A sum of squares for a compass model in a field on an infinite chain of period two

Each site has a spin ½ with Pauli matrices X, Y, Z, and a string is a product of these. H is the sum of h over all shifts of the site numbers by multiples of 2. Enclose the ground-state energy per cell, e₀, for
  (a) h = −Z₁Z₂ − 2X₂X₃ − 2X₁ − X₂
  (b) h = −3Z₁Z₂ + 2X₂X₃ − Y₁ − 2Y₂
  (c) h = −X₁X₂ − Z₂Z₃ − 2X₁ − 2X₂ − 2Z₁ − 2Z₂

Bounds are rounded outwards (lower ones down, upper ones up). Unless stated otherwise, percentages come from the rounded numbers as printed.

(a) Giving each term its own lowest eigenvalue, e₀ ≥ −6. The aim is to write the energy as a constant plus squares A†A, whose means cannot be negative. H is unchanged by shifts. Average the ground state over them, and write ≃ between operators that then have equal means. In A†A, two strings with real coefficients leave a cross term only if they commute, and a relative factor i reverses that. Take
  A₁ = 5 − 2X₂X₃ − Z₃Z₄ − 2X₃ − X₄
    A₁² = 35 − 20X₂X₃ − 10Z₃Z₄ − 20X₃ − 10X₄ + 8X₂ + 4X₂X₃X₄ + 4X₃X₄ ≃ 35 − 20X₂X₃ − 10Z₁Z₂ − 20X₁ − 2X₂ + 4X₂X₃X₄ + 4X₁X₂
Let W = A₁², and compare it with the energy term by term:
operator | coefficient in W | in 10h
Z₁Z₂ | −10 | −10
X₂X₃ | −20 | −20
X₁ | −20 | −20
X₂ | −2 | −10
X₂X₃X₄ | 4 | 0
X₁X₂ | 4 | 0
1 | 35 | 0
So 10h ≃ W − 35 − 8X₂ − 4X₂X₃X₄ − 4X₁X₂. As ⟨W⟩ ≥ 0 and no string's mean exceeds 1 in size, e₀ ≥ (−35 − 8 − 4 − 4)/10 = −51/10 = −5.1.

For an upper bound, start from the uniform mixture with X₂ = X₂X₃ = 1, repeated every two sites. With c = cos θ and s = sin θ, U = exp(iθG/2) has U†PU = cP + i·sPG if P anticommutes with G. Apply U, with all its repeats, for
  G = Z₁Y₂, c₁ = 40/41, s₁ = 9/41
Only products of the fixed strings have nonzero means in the starting state, so ⟨Z₁Z₂⟩ = s₁ = 9/41, ⟨X₂X₃⟩ = c₁² = 1600/1681, ⟨X₁⟩ = ⟨X₂⟩ = c₁ = 40/41. This gives ⟨h⟩ = −9/41 − 2·(1600/1681) − 2·(40/41) − 40/41 = −8489/1681 ≤ −5.0499.

Hence −5.1 ≤ e₀ ≤ −5.0499, a gap of 0.99% of the trial energy's depth below the spectrum's mean (at 0). A ring of 12 sites gives −5.071 (uncertified).

(b) Term by term, e₀ ≥ −8. Average as before. Take
  A₁ = 7 − 2Z₁Z₂ + 4X₂X₃ − 4Y₂ + iX₁Z₂ − iX₂Z₃ + 2iX₂Y₃Z₄
    A₁†A₁ = 91 − 28Z₁Z₂ + 56X₂X₃ − 56Y₂ + 4Y₁ − 4Z₁Y₂Z₃ + 8Z₁Y₂Y₃Z₄ + 8X₁Y₂X₃ − 8Y₃ − 16Z₃Z₄ + 8X₁X₂ + 8Z₂Z₃ − 16Z₂Y₃Z₄ ≃ 91 − 44Z₁Z₂ + 56X₂X₃ − 56Y₂ − 4Y₁ − 4Z₁Y₂Z₃ + 8Z₁Y₂Y₃Z₄ + 8X₁Y₂X₃ + 8X₁X₂ + 8Z₂Z₃ − 16Z₂Y₃Z₄
  A₂ = 8 − 8Z₃Z₄ − 4Y₃ + 2iZ₂X₃ − 2iZ₃X₄ − iZ₁Y₂X₃ − 2iZ₃Y₄X₅
    A₂†A₂ = 157 − 128Z₃Z₄ − 64Y₃ + 32Z₂Y₃Z₄ − 32Y₄ − 16Z₁Y₂Y₃Z₄ + 32X₄X₅ − 16Z₂Z₃ − 16X₃X₄ + 8Z₁Y₂Z₃ − 16X₃Y₄X₅ ≃ 157 − 128Z₁Z₂ − 64Y₁ + 32Z₂Y₃Z₄ − 32Y₂ − 16Z₁Y₂Y₃Z₄ + 32X₂X₃ − 16Z₂Z₃ − 16X₁X₂ + 8Z₁Y₂Z₃ − 16X₁Y₂X₃
Let W = 2A₁†A₁ + A₂†A₂:
operator | in W | in 72h
Z₁Z₂ | 2·(−44) − 128 = −216 | −216
X₂X₃ | 2·56 + 32 = 144 | 144
Y₁ | 2·(−4) − 64 = −72 | −72
Y₂ | 2·(−56) − 32 = −144 | −144
Z₁Y₂Z₃ | 2·(−4) + 8 = 0 | 0
Z₁Y₂Y₃Z₄ | 2·8 − 16 = 0 | 0
X₁Y₂X₃ | 2·8 − 16 = 0 | 0
X₁X₂ | 2·8 − 16 = 0 | 0
Z₂Z₃ | 2·8 − 16 = 0 | 0
Z₂Y₃Z₄ | 2·(−16) + 32 = 0 | 0
1 | 2·91 + 157 = 339 | 0
So 72h ≃ W − 339. As ⟨W⟩ ≥ 0, e₀ ≥ −113/24 ≥ −4.7084.

For an upper bound, start from the state with Y₁ = Y₂ = 1, repeated every two sites. Apply U, with all its repeats, in turn for
  G = X₁Z₂, c₁ = 21/29, s₁ = −20/29
  G = Z₂X₃, c₂ = 24/25, s₂ = −7/25
  G = X₂Z₃, c₃ = 40/41, s₃ = −9/41
Then ⟨Z₁Z₂⟩ = −s₁c₂c₃ = 768/1189, ⟨X₂X₃⟩ = c₁s₂c₃ + c₁c₂s₃ = −10416/29725, ⟨Y₁⟩ = ⟨Y₂⟩ = c₁c₂c₃ − c₁s₂s₃ = 18837/29725. This gives ⟨h⟩ = −3·(768/1189) + 2·(−10416/29725) − 18837/29725 − 2·(18837/29725) ≤ −4.5397.

Hence −4.7084 ≤ e₀ ≤ −4.5397, a gap of 3.7% of the trial energy's depth below the spectrum's mean (at 0). A ring of 12 sites gives −4.596. Of the unrounded lower bound's slack in that ring, in shares rounded to add up, the squares in turn hold 77%, 23%.

(c) Term by term, e₀ ≥ −10. Average as before. Take
  A₁ = 4 − Z₂Z₃ − X₃X₄ − 2X₃ − 2Z₃
    A₁² = 26 − 8Z₂Z₃ − 8X₃X₄ − 16X₃ − 16Z₃ + 4Z₂ + 4X₄ ≃ 26 − 8Z₂Z₃ − 8X₁X₂ − 16X₁ − 16Z₁ + 4Z₂ + 4X₂
  A₂ = 3 − 2X₂ − 2Z₂
    A₂² = 17 − 12X₂ − 12Z₂
Let W = 3A₁² + 5A₂²:
operator | in W | in 24h
X₁X₂ | 3·(−8) = −24 | −24
Z₂Z₃ | 3·(−8) = −24 | −24
X₁ | 3·(−16) = −48 | −48
X₂ | 3·4 + 5·(−12) = −48 | −48
Z₁ | 3·(−16) = −48 | −48
Z₂ | 3·4 + 5·(−12) = −48 | −48
1 | 3·26 + 5·17 = 163 | 0
So 24h ≃ W − 163. Thus e₀ ≥ −163/24 ≥ −6.7917.

For an upper bound, take the state (unnormalized, with Z = 1 on ↑), repeated every two sites:
  5|↑↑⟩ + 2|↑↓⟩ + 2|↓↑⟩ + |↓↓⟩ on sites 2 and 3, with ⟨X₂⟩ = ⟨Z₂⟩ = ⟨X₃⟩ = ⟨Z₃⟩ = 12/17, ⟨Z₂Z₃⟩ = 9/17
A term's mean is the product of its parts' means in the blocks. This gives ⟨h⟩ = −(12/17)·(12/17) − 9/17 − 2·(12/17) − 2·(12/17) − 2·(12/17) − 2·(12/17) = −1929/289 ≤ −6.6747.

Hence −6.7917 ≤ e₀ ≤ −6.6747, a gap of 1.8% of the trial energy's depth below the spectrum's mean (at 0). A ring of 12 sites gives −6.694. The squares hold 73%, 27%.